Bounds from concavity in the spinless t–V model on the square lattice at n = 1/2

Spinless fermions move on an infinite two-dimensional lattice. The bond vectors, in the lattice basis, are (1,0), (0,1). Each site has four bonds.

  H = Σ_bonds [−t T_ij + V q_i q_j],

with T_ij = c†_i c_j + h.c. and q_i = n_i − ½. Here t = 1 and V = 4. There are n = 1/2 fermions per site, and e is the ground-state energy per site. What do energy bounds at other values of V prove about w = ⟨∂H/∂V⟩ per site, in any ground state at V = 4?

Bounds on e and w are rounded outwards (lower ones down, upper ones up), and a tiny safety margin can shift even round values. Gaps come from the printed numbers.

Here w = 2⟨q_i q_j⟩, averaged over equivalent terms. The ground state at V = 4 is a trial state at any other V, so e(V) ≤ e(4) + (V − 4)w. A lower bound at a larger V therefore limits w from below, and one at a smaller V from above.

Lower bounds come from Anderson's argument. In a symmetry-averaged state equivalent terms have equal means, so one cell of H has the same mean as any cluster operator h with the same total coefficient for each type of term. That mean is at least the lowest level of h over all particle numbers. The coefficients are optimized on the sites 01 02 10 11 12 21, and then on 02 11 12 13 20 21 22 23 24 31 32 33 42, there with T_ij and q_i q_j allowed on further pairs, in 2 s a point. Sites are named by position, so 10 is the site at (1,0). Upper bounds are from mean-field states or strips in matrix-product states of bond dimension up to 64. The gap between the two is given relative to the energy that the upper bound gains over uncorrelated sites, filled at random. These have energy 0.

At V = 4, with sites numbered from 1 as listed, the coefficients on six sites round to
  h = −0.43(T_12 + T_25)/2 − 0.57(T_14 + T_45)/2 − (T_34 + T_46)/2 − 0.11(q_1 q_2 + q_2 q_5)/2 + 7.87(q_1 q_4 + q_4 q_5)/2 + 0.24(q_3 q_4 + q_4 q_6)/2.
With 0, 1, 2, … fermions the lowest levels are about 2.00, −2.246, −2.247, −2.20, −2.247, −2.246, 2.00. The proved minimum gives e ≥ −2.2470.

At V = 8, the coefficients on six sites round to
  h = −0.48(T_12 + T_25)/2 − 0.52(T_14 + T_45)/2 − (T_34 + T_46)/2 − 0.05(q_1 q_2 + q_2 q_5)/2 + 15.94(q_1 q_4 + q_4 q_5)/2 + 0.11(q_3 q_4 + q_4 q_6)/2.
The levels are about 4.00, −4.120, −4.125, −4.098, −4.125, −4.120, 4.00. The proved minimum gives e ≥ −4.1249.

The table's other lower bounds, including all those on 13 sites, come from separate certificates that are not shown. Unless stated otherwise, what follows uses the better lower bound in each row.
V | lower bound, 6 sites | lower bound, 13 sites | upper bound | gap
0 | −1.0001 | −0.8889 | – | –
1 | −1.1715 | −1.0302 | – | –
2 | −1.4517 | −1.3139 | −1.2891 | 1.9%
3 | −1.8229 | −1.7154 | – | –
4 | −2.2470 | −2.1636 | −2.1596 | 0.19%
6 | −3.1663 | −3.1102 | – | –
8 | −4.1249 | −4.0830 | −4.0823 | 0.017%
12 | −6.0834 | −6.0555 | – | –
16 | −8.0625 | −8.0417 | – | –

The chords from V = 4 are:
  to 0: w ≤ (−2.1596 + 0.8889)/4 ≤ −0.317
  to 1: w ≤ (−2.1596 + 1.0302)/3 ≤ −0.376
  to 2: w ≤ (−2.1596 + 1.3139)/2 ≤ −0.422
  to 3: w ≤ (−2.1596 + 1.7154) ≤ −0.444
  to 6: w ≥ (−3.1102 + 2.1596)/2 ≥ −0.476
  to 8: w ≥ (−4.0830 + 2.1596)/4 ≥ −0.481
  to 12: w ≥ (−6.0555 + 2.1596)/8 ≥ −0.487
  to 16: w ≥ (−8.0417 + 2.1596)/12 ≥ −0.491
So −0.476 ≤ w ≤ −0.444, from V = 6 and 3. The trial state has −0.463 (uncertified). With six sites the range is −0.491 to −0.353.

At V = 2 the best chords go to 3 and 1: w ≥ (−1.7154 + 1.2891) ≥ −0.427 and w ≤ (−1.2891 + 1.0302) ≤ −0.258, against −0.388 in the trial state.
At V = 8 the best chords go to 12 and 6: w ≥ (−6.0555 + 4.0823)/4 ≥ −0.494 and w ≤ (−4.0823 + 3.1102)/2 ≤ −0.486, against −0.490 in the trial state.
Thus w falls by at least 0.059 from V = 2 to 8. Concavity also fills in the table: e(5) is at least the average of −2.1636 and −3.1102, so at least −2.6369, and at most −2.1596 + 1 × (−0.444) ≤ −2.6036.